Exactly solvable pieces for the mixed-spin (5/2, 3/2) Heisenberg model on a partly bond-decorated trellis lattice, J = (1, 1, 1)

Spins 5/2 (A sites) and 3/2 (B sites) sit on the infinite trellis lattice with an extra site on each bond of one kind. Its 2D cell has four sites (A1, A2, B1, B2), and A1(1,0) is A1 shifted by (1,0) cells. Each cell's seven bonds form three symmetry classes:
class 1, J₁ = 1: A1–A1(1,0), A2–A2(1,0) (original bonds, making chains)
class 2, J₂ = 1: A1–B1, A1–B2, A2–B1(−1,0), A2–B2 (making chains)
class 3, J₃ = 1: A1–A2(0,1) (original bonds, making dimers)
H = Σ J Sᵢ·Sⱼ counts each bond once, with ħ = 1. Bound the ground-state energy per site, e.

Decimal bounds are rounded outwards (lower ones down, upper ones up). Gaps and percentages come from the printed numbers.

Let cₖ be the mean of ⟨S·S⟩ over class k. The classes have 1/2, 1 and 1/4 bonds per site, so e = (1/2)c₁ + c₂ + (1/4)c₃. An operator inequality on a small piece, averaged over its symmetry copies, constrains c₁, c₂ and c₃ in any state. Minimizing e under such constraints gives a lower bound. A piece's sites are numbered as listed, and a sum of spins shares its letter with its quantum number.

Single bonds allow −35/4 ≤ c₁, c₃ ≤ 25/4 for spins 5/2 and 5/2 and −21/4 ≤ c₂ ≤ 15/4 for spins 3/2 and 5/2, so e ≥ −189/16, with the optimum c = (−35/4, −21/4, −35/4).

Stars.
(a) On the two-arm star {B1, A1, A2(1,0)}, K = S₂+S₃ and T = S₁+K give S₁·K = (1/2)T(T+1) − (1/2)K(K+1) − 15/8, with minimum −9 at (K, T) = (5, 7/2) (next −15/2 at (4, 5/2), then −6 at (3, 3/2)). Its two bonds of class 2 give 2c₂ ≥ −9, which the last optimum's −21/2 violates.
(b) On the five-arm star {A1, B1, B2, A1(1,0), A1(−1,0), A2(0,1)}, K = S₂+…+S₆ and T = S₁+K give S₁·K = (1/2)T(T+1) − (1/2)K(K+1) − 35/8, with minimum −115/4 at (K, T) = (21/2, 8) (next −105/4 at (19/2, 7), then −95/4 at (17/2, 6)). Its bonds 1–4, 1–5 (class 1), 1–2, 1–3 (class 2) and 1–6 (class 3) give 2c₁ + 2c₂ + c₃ ≥ −115/4, which the last optimum's −147/4 violates.
By (a) and (b), e = (1/4)(2c₂) + (1/4)(2c₁ + 2c₂ + c₃) ≥ −9/4 − 115/16 = −151/16, now at c = (−25/4, −9/2, −29/4).

Complete multipartite pieces.
(c) On the square {A1, A2(1,1), A1(1,0), A2(0,1)} (opposite corners first), K = S₁+S₂, L = S₃+S₄ and T = K+L give K·L = (1/2)T(T+1) − (1/2)L(L+1) − (1/2)K(K+1), with minimum −30 at (K, L, T) = (5, 5, 0) (next −29 at (5, 5, 1)). Its bonds 1–3, 2–4 (class 1) and 1–4, 2–3 (class 3) give 2c₁ + 2c₃ ≥ −30, which the last optimum's −27 satisfies.
They gain nothing, as c = (−25/4, −9/2, −29/4) still satisfies the one inequality kept for these pieces.

Trial states give upper bounds.
Point the spins in a plane, with A1 at 0°, A2 at 75°, B1 at 135°, B2 at 225°, and turn them by 195° and 105° per cell along the two axes. Then c₁ = (25/4)cos 165°, c₂ = (45/16)cos 135° + (15/16)cos 150° and c₃ = (25/4)cos 180°, so e ≤ −7.3816.
Put A2 and B1 down and A1 and B2 up, reversing with each step along the first axis. Then 2 of 2, 3 of 4 and 1 of 1 bonds are antiparallel, so c = (−25/4, −15/8, −25/4) and e ≤ −105/16 = −6.5625.
On each antiparallel bond, with i up and j down, now apply exp(−2iθ SˣᵢSʸⱼ), and write s = sin θ, u = cos θ. These gates commute, and a partner of spin S shortens a site's mean spin by u^(2S). Summing 2S over a site's partners gives m = 18 (A1), 21 (A2), 10 (B1) and 5 (B2). With g = uᵐ⁻¹, a gated bond's ⟨S·S⟩ is multiplied by gᵢgⱼ + s(gᵢ + gⱼ), and any other's by u^(2S) for each partner that its ends don't share:
  c₁ = −(25/8)u³⁴ − (25/8)u⁴⁰ − (25/4)su¹⁷ − (25/4)su²⁰
  c₂ = (15/16)u²³ − (15/16)u²⁴ − (15/16)u²⁶ − (15/16)u²⁹ − (15/16)su⁴ − (15/8)su⁹ − (15/16)su¹⁷ − (15/8)su²⁰
  c₃ = −(25/4)u³⁷ − (25/4)su¹⁷ − (25/4)su²⁰
At s = 0.06, c ≈ (−6.5721, −2.1123, −6.5720) and e ≤ −7.0413.

Each row keeps the pieces above it, except in the last column. Gaps run from the exact fractions above to the −7.3816 of the coplanar state, relative to its magnitude.
pieces added | inequalities kept for these pieces (the strongest for each left side) | e ≥ | gap | e ≥ from these and single bonds
single bonds | 6 | −11.8125 | 60% | −11.8125
stars | 13 | −9.4375 | 28% | −9.4375
complete multipartite pieces | 1 | −9.4375 | 28% | −11.1875
The last column also rests on:
  for complete multipartite pieces, e = (1/4)c₁ + c₂ + (1/8)(2c₁ + 2c₃) ≥ −35/16 − 21/4 − 15/4 = −179/16
Of the inequalities kept in all rows together, eleven aren't printed above, as no bound in the table needs them.

So −9.4375 ≤ e ≤ −7.3816. The coplanar state, with c ≈ (−6.0370, −2.8006, −6.25), leaves slack 3.3988 in (a) and 4.8248 in (b). Multiplied by 1/4 and 1/4, that is 41% and 59% of the gap of 2.0559. With e ≤ −7.3816, the inequalities above force c₁ ≤ −1.388; −4.500 ≤ c₂ ≤ −1.444; c₃ ≤ 5.974.

Varying J₂ alone also uses:
  2c₁ + c₃ ≥ −85/4, from equal weights on the three-arm star {A1, A1(1,0), A1(−1,0), A2(0,1)}
The bound is then a broken line:
J₂ | optimal c | e ≥
0 to 1/2 | (−25/4, −15/4, −35/4) | −85/16 − (15/4)J₂
1/2 to 2 | (−25/4, −9/2, −29/4) | −79/16 − (9/2)J₂